Delsarte–Yudin bounds for 30 pure states on ℂP³ with the long-range repulsion −r

N = 30 pure states of a system with 4 levels act as classical particles. Unit vectors x and y have the distance r = √(1 − |⟨x,y⟩|²). The energy E sums −r over all 435 pairs, and E₀ is its minimum.

Bounds are rounded outwards (lower ones down, upper ones up). Gaps come from the printed bounds, and shares of the gap are rounded so that they add up.

With t = |⟨x,y⟩|², a pair has f(t) = −(1 − t)^(1/2). The zonal polynomials of ℂP³ are P₁ = (4t − 1)/3, P₂ = (15t² − 10t + 1)/6, P₃ = (56t³ − 63t² + 18t − 1)/10, P₄ = (210t⁴ − 336t³ + 168t² − 28t + 1)/15, … By the addition theorem, each structure factor S_k = 1 + (1/15) Σ_pairs P_k(t) is a sum of squares. For h = Σ c_k P_k,
E = 450 c₀ − 15 h(1) + Σ_pairs (f − h) + 15 Σ_(k≥1) c_k S_k,
so E₀ ≥ 450 c₀ − 15 h(1) if h ≤ f and c₁, c₂, … ≥ 0.

Where should h touch f? The uniform moments are ⟨t^j⟩ = 1/4, 1/10, 1/20, … If S₁ to S_m vanished, a particle's 29 partners would have Σ t^j = 30⟨t^j⟩ − 1 = 13/2, 2, 1/2, … up to j = m. Rule m, the Gauss or Radau quadrature for these sums, puts w partners at each root t of a polynomial. As f's derivatives are nonnegative, its Hermite interpolant there is an h ≤ f. Each has c_k ≥ 0, and proves E₀ ≥ 15 Σ w f. The last column is the rule's own 1 + Σ w P_(m+1)(t), which no real configuration can make negative. All entries are calculated from the unrounded t and w.
m | polynomial | t (w) | f(t) | lower bound | S_(m+1)
1 | 58t − 13 | 0.224 (29) | −0.8808 | −383.17 | −1.4
2 | t(13t − 4) | 0 (7.88), 4/13 (21.13) | −1.000, −0.8321 | −381.7810 | 0.65
At m = 3, 21t² − 2t − 1 has a root outside (0, 1). Rule 2 has S₄ = 2.1, S₅ = 0.20, S₆ = 1.3, S₇ = 1.0, S₈ = 1.1, and nothing negative up to k = 14, so by duality those degrees add nothing.

For an explicit h of degree 2, round the nodes to 0, 0.3, 0.3 (doubled where h is tangent). Calculated unrounded and shown to 6 decimals, f's divided differences are
order 0: −1, −0.83666, −0.83666
order 1: 0.544467, 0.597614
order 2: 0.177159
h = −1 + 0.544467t + 0.177159t(t − 0.3)
= −1 + 0.491319t + 0.177159t²
= −0.859454 + 0.457069 P₁ + 0.070864 P₂.
Here f − h = t(t − 0.3)² f⁽³⁾(ξ)/6 ≥ 0, h(1) = −0.33152 and E₀ ≥ −381.782.

The best of 1000 numerical descents has, numerically, 18 kinds of site, with t from 2×10⁻⁶ to 0.439. Its verified energy gives −381.7810 ≤ E₀ ≤ −381.7124. Random positions average −372.857, so the correlation energy (the amount that the upper bound saves) is 8.855. Relative to the correlation energy, the gap is 16% at degree 1 and 0.77% at 2.

Of the remaining gap of 0.0686, Σ (f − h) supplies 91.7% (all shares are uncertified, and from unrounded values). Here the trial's pairs are assigned to the relaxed optimum's nearest shell in t:
r | partners, relaxed | partners, trial | share of gap
0.832 | 21.1 | 20.6 | 61.2%
1.000 | 7.88 | 8.4 | 30.5%
The S_k supply 8.3%. Forbidding P_k at degree 2 adds the last column to the relative gap. A 0 means zero within the solvers' tolerance.
k | c_k | relaxed S_k | trial S_k | share of gap | loss
1 | 0.458 | 0 | 3.3×10⁻⁵ | 0.3% | 601%
2 | 0.0716 | 0 | 0.0051 | 8.0% | 16%

No slack term can exceed the gap, so a ground state has every r ≥ 0.37 (by interval bounds on the last f − h; the trial's least is 0.749) and S₁ ≤ 0.0686/(15c₁) ≤ 0.010.